Slowest relaxation of a stirred mixture of 3 species

N particles react by
A + B ⇌ 2B, k = 1 forward, 1 back
A + B ⇌ B + C, k = 2 forward, 6 back
at rates k·nn′/N, or k·n(n − 1)/N for like reactants. Bound the master equation's least nonzero decay rate Δ, over all compositions, as N → ∞.

All bounds are rounded outwards (lower ones down, upper ones up). The percentage width comes from the printed bounds.

Write dp/dt = −Hp/N. Detailed balance holds at A:B:C = 3:3:1, so H is similar to a sum of positive terms hᵢⱼ, one for each pair of particles. Two particles: H = [[3,−2,−6], [−1,2,0], [−2,0,6]] on AB,BB,BC; and H = 0 on any other pair. So a pair term has norm at most 8.373.

Upper bounds. The fractions obey a′ = −3ab + b² + 6bc, b′ = ab − b², c′ = 2ab − 6bc. Near an equilibrium, linear observables are eigenfunctions up to an error of order 1/√N, so each nonzero eigenvalue x of the linearized dynamics is at least Δ. Among the species present, its matrix is minus the Jacobian. For absent species it is instead minus the rate matrix of one such particle in that background, which counts as lost when a reaction leaves two of them. For example, by composition A:B:C,
1:0:0 has [[0,0,0], [0,3,0], [0,0,0]], x²(x − 3) = 0, so Δ ≤ 3.
0:0:1 has [[0,0,0], [0,6,0], [0,0,0]], x²(x − 6) = 0, so Δ ≤ 6.
3:0:1 has [[0,0,0], [0,3,0], [0,0,0]]/4, x²(4x − 3) = 0, so Δ ≤ 3/4.
3:3:1 has [[9,−3,−18], [−3,3,0], [−6,0,18]]/7, x(7x² − 30x + 18) = 0, so Δ ≤ (15 − 3√11)/7 ≤ 0.7215.

Lower bounds. H² sums products of pair terms that coincide (≥ 0), share one particle (T) or are disjoint (R ≥ 0). If T + tR ≥ κH for n particles and some fixed t, averaging over the n-subsets of N particles gives T + tR(n − 3)/(N − 3) ≥ κH(N − 2)/(n − 2). For large N the left side is at most H², so Δ ≥ κ/(n − 2). For n = 3, κ is the least generalized eigenvalue away from the zero mode. On the class of connected states on which H acts:
AAB,ABB,ABC,BBB,BBC,BCC: H = [[6,−2,−6,0,0,0], [−2,8,0,−6,−12,0], [−4,0,9,0,−2,−12], [0,−2,0,6,0,0], [0,−4,−1,0,14,0], [0,0,−2,0,0,12]], T = [[18,−18,−36,12,36,72], [−18,76,18,−54,−156,0], [−24,12,60,0,−36,−144], [4,−18,0,30,12,0], [12,−52,−18,12,144,0], [8,0,−24,0,0,72]], 5κ⁵ − 128κ⁴ + 1079κ³ − 3289κ² + 2325κ − 198 = 0, κ = 0.09843
So Δ ≥ 0.0984.

Lower bounds on Δ as n grows. Knabe's version uses only the n-particle gap ε and the pair term's norm, and the other columns are κ/(n − 2):
n | largest matrix | gap ε of H ≥ | Knabe (ε − 8.373)/(n − 2) | t = 0 | t = 1 | t = 100 | seconds
3 | 6 | 2.733 | none | 0.0984 | 0.0984 | 0.0984 | 0.01
4 | 10 | 2.877 | none | 0.0986 | 0.118 | 0.192 | 0.01
5 | 15 | 3.06 | none | 0.0988 | 0.138 | 0.280 | 0.01
7 | 28 | 3.544 | none | 0.0991 | 0.179 | 0.428 | 0.02
10 | 55 | 4.559 | none | 0.0994 | 0.238 | 0.576 | 0.02
15 | 120 | 6.983 | none | 0.0998 | 0.332 | 0.681 | 0.07
25 | 325 | 13.99 | 0.244 | 0.100 | 0.492 | 0.7184 | 0.7

So 0.7184 ≤ Δ ≤ 0.7215, a width of 0.43% of the upper bound. A worst state (uncertified) at n = 25, t = 100 has mean composition 48:35:17%, against 43:43:14% for the best equilibrium above.